Squares of spin sums for a Heisenberg magnet on a graph of six sites and twelve bonds

Site i has spin sᵢ and spin vector Sᵢ (ħ = 1). Enclose the lowest eigenvalue E₀ of
  (a) H = S₁·S₂ + 3S₁·S₃ + 2S₂·S₃ + 2S₂·S₄ + 2S₂·S₅ + 2S₂·S₆ + 2S₃·S₄ + 2S₃·S₅ + 2S₃·S₆ + S₄·S₅ + S₄·S₆ + S₅·S₆, with all spins 2
  (b) H = 3S₁·S₂ + 3S₁·S₃ + 2S₂·S₃ + 3S₂·S₄ + 3S₂·S₅ + 3S₂·S₆ + 3S₃·S₄ + 3S₃·S₅ + 3S₃·S₆ + 2S₄·S₅ + 2S₄·S₆ + 2S₅·S₆, with all spins 7/2

Bounds are rounded outwards (lower ones down, upper ones up). Percentages come from the rounded numbers as printed.

(a) Each Sᵢ² is a number, so any diagonal may be added to the matrix of couplings. The diagonal (4, 5, 7, 2, 2, 2) makes it positive semidefinite:
  2H + 4S₁² + 5S₂² + 7S₃² + 2S₄² + 2S₅² + 2S₆² = (1/4)(4S₁ + S₂ + 3S₃)² + (1/2)(2S₂ + 2S₃ + 2S₄ + S₅ + S₆)² + (1/6)(2S₂ + 2S₃ + 3S₅ + S₆)² + (1/3)(S₂ + S₃ + 2S₆)² + (7/4)(S₂ − S₃)².
So E₀ ≥ −[4·6 + 5·6 + 7·6 + 2·6 + 2·6 + 2·6]/2 = −66. Not every square can vanish:
  (S₂ + S₃ + 2S₆)² ≥ 4. With A = S₂ + S₃ and B = S₆ it equals 2(A + B)² − A² + 2B², which is least when A + B, A and B have the spins 1, 3 and 2.
  (S₂ − S₃)² ≥ 4. With A = S₂ and B = S₃ it equals −(A + B)² + 2A² + 2B², which is least when the spins are 4, 2 and 2.
This adds [(1/3)·4 + (7/4)·4]/2, and E₀ ≥ −371/6 ≥ −61.8334.

For an upper bound, take coherent spins in a plane, with sites 1 to 6 at 0°, 180°, 180°, 0°, 0°, 0°. Each bond gives its coupling times sᵢsⱼ times a cosine. Leaving out any zeros, ⟨H⟩ = 4·(−1) + 12·(−1) + 8 + 8·(−1) + 8·(−1) + 8·(−1) + 8·(−1) + 8·(−1) + 8·(−1) + 4 + 4 + 4 = −44. For classical vectors of lengths sᵢ the same identity gives H ≥ −44, so this is a classical ground state.

To do better, take the state with
  S₂ + S₃ (spin 4) and S₁ + S₄ + S₅ + S₆ (spin 8) coupled to spin 4 up, with scalar product −36 and ⟨S₁ᶻ⟩ = ⟨S₄ᶻ⟩ = ⟨S₅ᶻ⟩ = ⟨S₆ᶻ⟩ = 9/5, ⟨S₂ᶻ⟩ = ⟨S₃ᶻ⟩ = −8/5
In a group of sites at its largest spin p, Sᵢ acts as sᵢ/p times the group's spin, and an inner bond gives sᵢsⱼ. The moments follow from a rule: if spins p and q are coupled to total spin S with Sᶻ = S, the first has the mean z component [S(S+1) + p(p+1) − q(q+1)]/(2S + 2). This gives ⟨H⟩ = −9/2 + 3·(−9/2) + 2·4 + 2·(−9/2) + 2·(−9/2) + 2·(−9/2) + 2·(−9/2) + 2·(−9/2) + 2·(−9/2) + 4 + 4 + 4 = −52.

Hence −61.8334 ≤ E₀ ≤ −52, a gap of 19% of the trial energy's depth below the spectrum's mean (at 0). Numerically (uncertified) E₀ ≈ −52.4332, so the lower bound has 96% of the slack.

(b) The diagonal (6, 10, 10, 2, 2, 2) makes the couplings positive semidefinite:
  2H + 6S₁² + 10S₂² + 10S₃² + 2S₄² + 2S₅² + 2S₆² = (3/2)(2S₁ + S₂ + S₃)² + (1/2)(3S₂ + 3S₃ + 2S₄ + 2S₅ + 2S₆)² + 4(S₂ − S₃)².
So E₀ ≥ −[6·(63/4) + 10·(63/4) + 10·(63/4) + 2·(63/4) + 2·(63/4) + 2·(63/4)]/2 = −252. Also
  (2S₁ + S₂ + S₃)² ≥ 7. With A = S₁ and B = S₂ + S₃ it equals 2(A + B)² + 2A² − B², which is least when the spins are 5/2, 7/2 and 6.
  (3S₂ + 3S₃ + 2S₄ + 2S₅ + 2S₆)² ≥ 3. With A = S₂ + S₃ and B = S₄ + S₅ + S₆ it equals 6(A + B)² + 3A² − 2B², which is least when the spins are 1/2, 0 and 1/2.
  (S₂ − S₃)² ≥ 7. With A = S₂ and B = S₃ it equals −(A + B)² + 2A² + 2B², which is least when the spins are 7, 7/2 and 7/2.
This adds [(3/2)·7 + (1/2)·3 + 4·7]/2, and E₀ ≥ −232.

For an upper bound, take coherent spins in a plane, with sites 1 to 6 at 0°, 180°, 180°, 0°, 0°, 0°. Then ⟨H⟩ = (147/4)·(−1) + (147/4)·(−1) + 49/2 + (147/4)·(−1) + (147/4)·(−1) + (147/4)·(−1) + (147/4)·(−1) + (147/4)·(−1) + (147/4)·(−1) + 49/2 + 49/2 + 49/2 = −196. For classical vectors the same identity gives H ≥ −196, so this is a classical ground state.

To do better, take the state with
  S₁ + S₄ + S₅ + S₆ (spin 14) and S₂ + S₃ (spin 7) coupled to spin 7 up, with scalar product −105 and ⟨S₁ᶻ⟩ = ⟨S₄ᶻ⟩ = ⟨S₅ᶻ⟩ = ⟨S₆ᶻ⟩ = 105/32, ⟨S₂ᶻ⟩ = ⟨S₃ᶻ⟩ = −49/16
This gives ⟨H⟩ = 3·(−105/8) + 3·(−105/8) + 2·(49/4) + 3·(−105/8) + 3·(−105/8) + 3·(−105/8) + 3·(−105/8) + 3·(−105/8) + 3·(−105/8) + 2·(49/4) + 2·(49/4) + 2·(49/4) = −217.

Hence −232 ≤ E₀ ≤ −217, a gap of 6.9% of the trial energy's depth below the spectrum's mean (at 0).